Density-matrix bounds for FAlS as the Al–F bond stretches, (8e, 8o)

The model geometry is linear, with these bond lengths in Å: Al–F 1.65; Al–S 2.00. From there Al–F is set to r = 1.4, 1.65, 2, 2.4, 2.8, 3.3 and 4.1 Å, the pieces moving rigidly. At each point H is the Coulomb Hamiltonian of 8 electrons in the 8 natural orbitals of a ¹A₁ CASSCF/def2-SVP solution, with 15 inner orbitals (9 a₁, 3 b₁, 3 b₂) kept full. This finite model is defined by its integrals in double precision, and its lower bounds say nothing about the continuum.

Orbitals at 1.65 Å (C2v labels; main atomic weights; outer means beyond the valence shells):
1 (a₁): σ(Al–F); F 2p 77%, F 2s 9%
2 (b₁), 3 (b₂): π(Al–S); S 3p 83%, Al 3p 16%
4 (a₁): σ(Al–S); S 3p 65%, Al 3s 16%
5 (a₁): σ*(Al–S); Al 3s 44%, S 3p 24%, non-valence 26%
6 (b₁), 7 (b₂): π*(Al–S); Al 3p 51%, S 3p 14%, non-valence 34%
8 (a₁): partly outer σ

E(r) is H's lowest singlet eigenvalue, in millihartree (mEh) from −738.690 hartree. The correlation energy will mean its depth below the restricted Hartree–Fock solution of H that is reached from Φ, the closed-shell determinant of these orbitals with most weight in that state. How do the lower bounds hold up along this path, and do MP2 or coupled cluster fall below them?

Energy bounds are rounded outwards (lower ones down, upper ones up), and MP2, CCSD and CCSD(T) energies towards E. The bounds' gaps, and the percentages that follow, come from the printed numbers.

⟨H⟩ is linear in the one- and two-electron density matrices (the moments), so its minimum under conditions that every state obeys is a lower bound, here certified in interval arithmetic. The minimizing moments are called the optimum. With annihilators a, occupations n = a†a and their total N, ⟨B†B⟩ ≥ 0 for any linear combination B of monomials aa (D), a†a† (Q) or a†a (G). For aaa (T1) or a†aa (T2), the three-electron terms cancel in ⟨B†B + BB†⟩ ≥ 0. The moments are spin-invariant, and obey the sum rules ⟨X(N − 8)⟩ = ⟨XS_z⟩ = 0 for X = 1 or a†a.

Full CI gives the trial state Ψ (¹A₁), which is numerically exact, so the gaps below are the lower bounds' own slack.
r | natural occupations | weight of Φ | correlation energy | E ≤
1.4 Å | 1.99 1.97 1.97 1.96 0.03 0.03 0.03 0.01 | 0.95 | 71.1 | −17.045
1.65 Å | 1.99 1.97 1.97 1.96 0.03 0.03 0.03 0.01 | 0.95 | 76.5 | −76.602
2 Å | 1.97 1.97 1.97 1.95 0.04 0.03 0.03 0.02 | 0.94 | 86.3 | −34.066
2.4 Å | 1.97 1.97 1.96 1.90 0.11 0.04 0.04 0.02 | 0.90 | 104 | 35.171
2.8 Å | 1.97 1.97 1.96 1.70 0.31 0.04 0.04 0.02 | 0.81 | 140 | 79.430
3.3 Å | 1.97 1.97 1.96 1.39 0.62 0.04 0.04 0.02 | 0.66 | 194 | 99.730
4.1 Å | 1.97 1.97 1.96 1.13 0.88 0.04 0.04 0.02 | 0.53 | 255 | 105.903

Lower bounds, with each gap as a share of the correlation energy:
r | DQ | DQG | DQG+T1 | DQG+T1+T2
1.4 Å | −294 (390%) | −22.61 (7.8%) | −18.389 (1.9%) | −17.232 (0.26%)
1.65 Å | −366 (378%) | −82.47 (7.7%) | −78.113 (2.0%) | −76.809 (0.27%)
2 Å | −344 (359%) | −40.74 (7.7%) | −35.941 (2.2%) | −34.312 (0.29%)
2.4 Å | −338 (359%) | 26.68 (8.2%) | 32.60 (2.5%) | 34.871 (0.29%)
2.8 Å | −386 (332%) | 68.92 (7.5%) | 75.76 (2.6%) | 79.051 (0.27%)
3.3 Å | −389 (252%) | 87.54 (6.3%) | 95.14 (2.4%) | 99.268 (0.24%)
4.1 Å | −381 (191%) | 93.37 (4.9%) | 101.02 (1.9%) | 105.381 (0.20%)
mean seconds | 0.1 | 0.2 | 0.5 | 2.6

Next is the DQG optimum, uncertified. An eigenvalue is the least value of a condition's mean square over B with coefficients of norm 1 (– if above −10⁻⁵).
r | DQG gap | largest difference from Ψ's occupations | T1 eigenvalue | T2 eigenvalue | gap closed by T1
1.4 Å | 5.565 | 0.0072 | −0.0083 | −0.011 | 76%
1.65 Å | 5.868 | 0.0079 | −0.0087 | −0.012 | 74%
2 Å | 6.674 | 0.0094 | −0.0086 | −0.012 | 72%
2.4 Å | 8.491 | 0.013 | −0.0092 | −0.013 | 70%
2.8 Å | 10.51 | 0.022 | −0.012 | −0.015 | 65%
3.3 Å | 12.19 | 0.023 | −0.014 | −0.018 | 62%
4.1 Å | 12.533 | 0.022 | −0.015 | −0.018 | 61%

At 1.65 Å, Ψ has the leading weights |22220000⟩ 0.948, |21211100⟩ 0.0083, |22111010⟩ 0.0083 (digits are occupations of that point's natural orbitals, in order). The DQG optimum violates T2, for example on orbitals 2 [π(Al–S)], 4 [σ(Al–S)], 5 [σ*(Al–S)] and 6 [π*(Al–S)]. Take B₁ = a†₆↓a₆↑a₄↑ and B₂ = a†₅↓a₆↑a₂↑ (braces are anticommutators).
rounded mean of | Ψ | DQG
{B₁†, B₁} = n₄↑n₆↑(1−n₆↓) + (1−n₄↑)(1−n₆↑)n₆↓ = n₆↓ + n₄↑n₆↑ − n₄↑n₆↓ − n₆↑n₆↓ | 0.0086 | 0.0068
{B₂†, B₂} = n₂↑(1−n₅↓)n₆↑ + (1−n₂↑)n₅↓(1−n₆↑) | 0.0037 | −0.0006
{B₁†, B₂} = −[n₆↑ + (1−n₆↑)]a†₄↑a†₅↓a₆↓a₂↑ = −a†₄↑a†₅↓a₆↓a₂↑ | −0.0038 | −0.0057
The last column's −0.0006 for B₂ is already impossible, and the cross term makes it worse. For B = B₁ + B₂, ⟨B†B + BB†⟩ = 0.0068 − 0.0006 − 2×0.0057 = −0.0052, against 0.0047 in Ψ. Alone, this 2×2 block gives E ≥ −82.22, closing 4.3% of the gap.

That optimum also violates T1, for example on orbitals 2, 3 [π(Al–S)] and 6, 7 [π*(Al–S)]. Take B₁ = a₆↑a₃↓a₃↑ and B₂ = a₇↓a₃↑a₂↑.
rounded mean of | Ψ | DQG
{B₁†, B₁} = n₃↑n₃↓n₆↑ + (1−n₃↑)(1−n₃↓)(1−n₆↑) = 1 − n₃↑ − n₃↓ − n₆↑ + n₃↑n₃↓ + n₃↑n₆↑ + n₃↓n₆↑ | 0.0171 | 0.0157
{B₂†, B₂} = n₂↑n₃↑n₇↓ + (1−n₂↑)(1−n₃↑)(1−n₇↓) | 0.0095 | 0.0026
{B₁†, B₂} = −[n₃↑ + (1−n₃↑)]a†₃↓a†₆↑a₇↓a₂↑ = −a†₃↓a†₆↑a₇↓a₂↑ | 0.0088 | 0.0106
In the last column the cross term's size exceeds the Cauchy–Schwarz limit √(0.0157×0.0026) = 0.0064. For B = B₁ − 2B₂, ⟨B†B + BB†⟩ = 0.0157 + 4×0.0026 − 4×0.0106 = −0.0163, against 0.0199 in Ψ. Alone, this 2×2 block gives E ≥ −82.25, closing 3.7% of the gap.

At 4.1 Å, where the DQG gap is largest in mEh, Ψ has the leading weights |22220000⟩ 0.532, |22202000⟩ 0.411, |11220110⟩ 0.0048. The DQG optimum violates T2, for example on orbitals 2 [π(Al–S)] and 6, 7 [π*(Al–S)]. For B = a†₆↑a₇↑a₂↑, {B†, B} = n₂↑(1−n₆↑)n₇↑ + (1−n₂↑)n₆↑(1−n₇↑) = n₆↑ − n₂↑n₆↑ + n₂↑n₇↑ − n₆↑n₇↑ has the mean 0.004 in Ψ, but −0.005 in that optimum. Alone, this inequality gives E ≥ 93.67, closing 2.4% of the gap.

That optimum also violates T1, for example on orbitals 2 [π(Al–S)] and 7 [π*(Al–S)]. For B = a₇↑a₂↓a₂↑, {B†, B} = n₂↑n₂↓n₇↑ + (1−n₂↑)(1−n₂↓)(1−n₇↑) = 1 − n₂↑ − n₂↓ − n₇↑ + n₂↑n₂↓ + n₂↑n₇↑ + n₂↓n₇↑ has the mean 0.003 in Ψ, but −0.004 in that optimum. Alone, this inequality gives E ≥ 93.52, closing 1.2% of the gap.

MP2, CCSD (iterated from the CISD amplitudes) and CCSD(T) are floating-point values for the same H, on the restricted Hartree–Fock solution that Φ relaxes to. A value below a lower bound is marked with the first rung that shows it. Unmarked values lie above E.
r | HOMO–LUMO gap (hartree) | MP2 | CCSD | CCSD(T)
1.4 Å | 0.70 | −7.9 | −16.56 | −16.74
1.65 Å | 0.66 | −66.0 | −76.01 | −76.27
2 Å | 0.59 | −20.1 | −33.25 | −33.68
2.4 Å | 0.48 | 57.0 | 36.43 | 35.63
2.8 Å | 0.37 | 119.7 | 81.8 | 79.88
3.3 Å | 0.27 | 162.5 | 104.0 | 99.02 < DQG+T1+T2
4.1 Å | 0.18 | 163.8 | 111.8 | 101.6 < DQG+T1+T2
CCSD(T) is below this H's exact energy at 3.3 Å and 4.1 Å, at 4.1 Å by at least 105.381 − 101.6 = 3.781 mEh (1.5% of the correlation energy).

One point's lower bound and another's upper bound enclose E(4.1 Å) − E(1.65 Å), which the trial energies put at 182.505.
conditions | at least | at most | width over that
DQG | 93.37 − (−76.602) = 169.972 | 105.903 − (−82.47) = 188.373 | 10%
DQG+T1 | 101.02 − (−76.602) = 177.622 | 105.903 − (−78.113) = 184.016 | 3.5%
DQG+T1+T2 | 105.381 − (−76.602) = 181.983 | 105.903 − (−76.809) = 182.712 | 0.40%
DQG proves that 1.65 Å is the lowest of these points in this orbital space, whereas DQ cannot rule out 1.4 Å, 2 Å, 2.4 Å, 2.8 Å, 3.3 Å or 4.1 Å.